Ground-state phase diagram of the hard-core lattice gas on the square-kagome lattice

The infinite square-kagome lattice has sites (−1,−1), (1,−1), (−1,1), (1,1) of type A and (3,0), (0,3) of type B, repeated with periods (6,0) and (0,6), with metric R² = x² + y². Each site has an occupation n = 0 or 1, and H = Σ V nᵢnⱼ − Σ μ nᵢ, counting each pair once, with couplings labelled by symmetry class. No two particles may form a pair of class 1, 2, 3 or 4.

class | R² | example | pairs per site
1 | 4 | (−1,1) to (1,1), A–A | 2/3
2 | 5 | (1,1) to (3,0), A–B | 4/3
3 | 8 | (−1,−1) to (1,1), A–A | 1/3
4 | 16 | (1,1) to (5,1), A–A | 2/3
5 | 17 | (1,1) to (−3,0), A–B | 4/3
6 | 18 | (3,0) to (0,3), B–B | 2/3

Bound the ground-state energy per site, E₀, for all real V₅, V₆, μ_A and μ_B.

With spatial averages θ = ⟨n⟩ and P = ⟨nᵢnⱼ⟩, the energy per site is E = −(2/3)μ_A θ_A − (1/3)μ_B θ_B + (4/3)V₅P₅ + (2/3)V₆P₆. An inequality that holds in every state of a small cluster can be averaged over all the cluster's symmetry images. That makes it a linear constraint on these moments in any configuration, periodic or not. Below, a, b, c, … are the values on a cluster's sites, in order, and brackets give the classes of their pairs.

On the pair a (−3,0), b (1,1) [types BA; in class 5], L₁ = ⟨b(1−a)⟩ = θ_A − P₅ ≥ 0.
On the triangle a (1,−1), b (−3,0), c (1,1) [types ABA; ac excluded; ab, bc in class 5], the integer N = a−b+c has ⟨N⟩ = 2θ_A − θ_B and ⟨N²⟩ = 2θ_A + θ_B − 4P₅, so N(N−1) ≥ 0 gives L₂ = θ_B − 2P₅ ≥ 0.
On (−3,0), (1,1), (0,3) [types BAB; bc excluded; ab in 5; ac in 6], (b+c−a)(b+c−a−1) ≥ 0 gives L₃ = θ_B − P₅ − P₆ ≥ 0.
On (0,−3), (−3,0), (1,1) [types BBA; ac, bc in 5; ab in 6], (a+b−c)(a+b−c−1) ≥ 0 gives L₄ = θ_A − 2P₅ + P₆ ≥ 0.
On a (−1,−1), b (1,−1), c (3,0), d (−1,1), e (1,1) [types AABAA; ab, ad, ae, bc, bd, be, ce, de excluded; ac, cd in 5], N = a+b+c+d+e has ⟨N⟩ = 4θ_A + θ_B and ⟨N²⟩ = 4θ_A + θ_B + 4P₅, so (N−1)(N−2) ≥ 0 gives L₅ = 1 − 4θ_A − θ_B + 2P₅ ≥ 0.
On a (1,−1), b (3,0), c (−1,1), d (1,1), e (0,3) [types ABAAB; ab, ac, ad, bd, cd, ce, de excluded; ae, bc in 5; be in 6], N = a+b+c+d+e has ⟨N⟩ = 3θ_A + 2θ_B and ⟨N²⟩ = 3θ_A + 2θ_B + 4P₅ + 2P₆, so (N−1)(N−2) ≥ 0 gives L₆ = 1 − 3θ_A − 2θ_B + 2P₅ + P₆ ≥ 0.
On a (−1,−1), b (1,−1), c (3,0), d (−1,1), e (1,1), f (0,3) [types AABAAB; ab, ad, ae, bc, bd, be, ce, de, df, ef excluded; ac, af, bf, cd in 5; cf in 6], N = a+b+c+d+e+f has ⟨N⟩ = 4θ_A + 2θ_B and ⟨N²⟩ = 4θ_A + 2θ_B + 8P₅ + 2P₆, so (N−1)(N−2) ≥ 0 gives L₇ = 1 − 4θ_A − 2θ_B + 4P₅ + P₆ ≥ 0.

These, with the obvious P₅ ≥ 0 and P₆ ≥ 0, enclose a polytope with 6 vertices. As E is linear, its least value at a vertex bounds E₀ from below.

vertex | k with Lₖ = 0 | θ_A | θ_B | P₅ | P₆ | E
I | 2, 3, 5, 7 | 1/4 | 0 | 0 | 0 | −μ_A/6
II | 1, 3, 5, 6, 7 | 0 | 1 | 0 | 1 | (2V₆ − μ_B)/3
III | 1, 4, 6, 7 | 0 | 1/2 | 0 | 0 | −μ_B/6
IV | 1, 2, 3, 4 | 0 | 0 | 0 | 0 | 0
V | 1, 2, 3, 4, 5, 6 | 1/4 | 1/2 | 1/4 | 1/4 | (2V₅ + V₆ − μ_A − μ_B)/6
VI | 2, 4, 5, 6, 7 | 1/4 | 1/4 | 1/8 | 0 | (2V₅ − 2μ_A − μ_B)/12

Periodic structures realize these:
I: particles only where x − y ≡ 1 mod 3 (6-site cell).
II: vacancies on type A and particles on type B.
III: particles only where x ≡ 0 mod 2 (6-site cell).
IV: the empty lattice.
V: particles only where x − y ≡ 2, 4, 9 mod 12 (12-site cell).
VI: particles only at (1,−1), (5,1), (0,3), with periods (6,6), (6,−6) (12-site cell).

As all 6 are realized, the bound is always exact. A realized vertex is a ground state wherever no adjacent vertex (in brackets) is lower, for example:
IV: μ_A ≤ 0 (I), 2V₆ ≥ μ_B (II), μ_B ≤ 0 (III), 2V₅ + V₆ ≥ μ_A + μ_B (V), 2V₅ ≥ 2μ_A + μ_B (VI).
V: μ_B ≥ 2V₅ + V₆ (I), 3V₆ + μ_A ≥ 2V₅ + μ_B (II), μ_A ≥ 2V₅ + V₆ (III), μ_A + μ_B ≥ 2V₅ + V₆ (IV), μ_B ≥ 2V₅ + 2V₆ (VI).
VI: μ_B ≥ 2V₅ (I), 8V₆ + 2μ_A ≥ 2V₅ + 3μ_B (II), 2μ_A ≥ 2V₅ + μ_B (III), 2μ_A + μ_B ≥ 2V₅ (IV), 2V₅ + 2V₆ ≥ μ_B (V).

The last table starts from the box in which each moment has its own range, and admits the Lₖ by cluster size. It counts the region's vertices and those that a structure realizes. The searches whose results were kept took 0.01 s, with candidate clusters and inequalities already listed.

inequalities | vertices | realized | relative volume
none | 16 | 2 | 614
up to 2 sites | 12 | 2 | 307
up to 3 sites | 9 | 2 | 60.8
up to 5 sites | 7 | 6 | 1.08
up to 6 sites | 6 | 6 | 1.00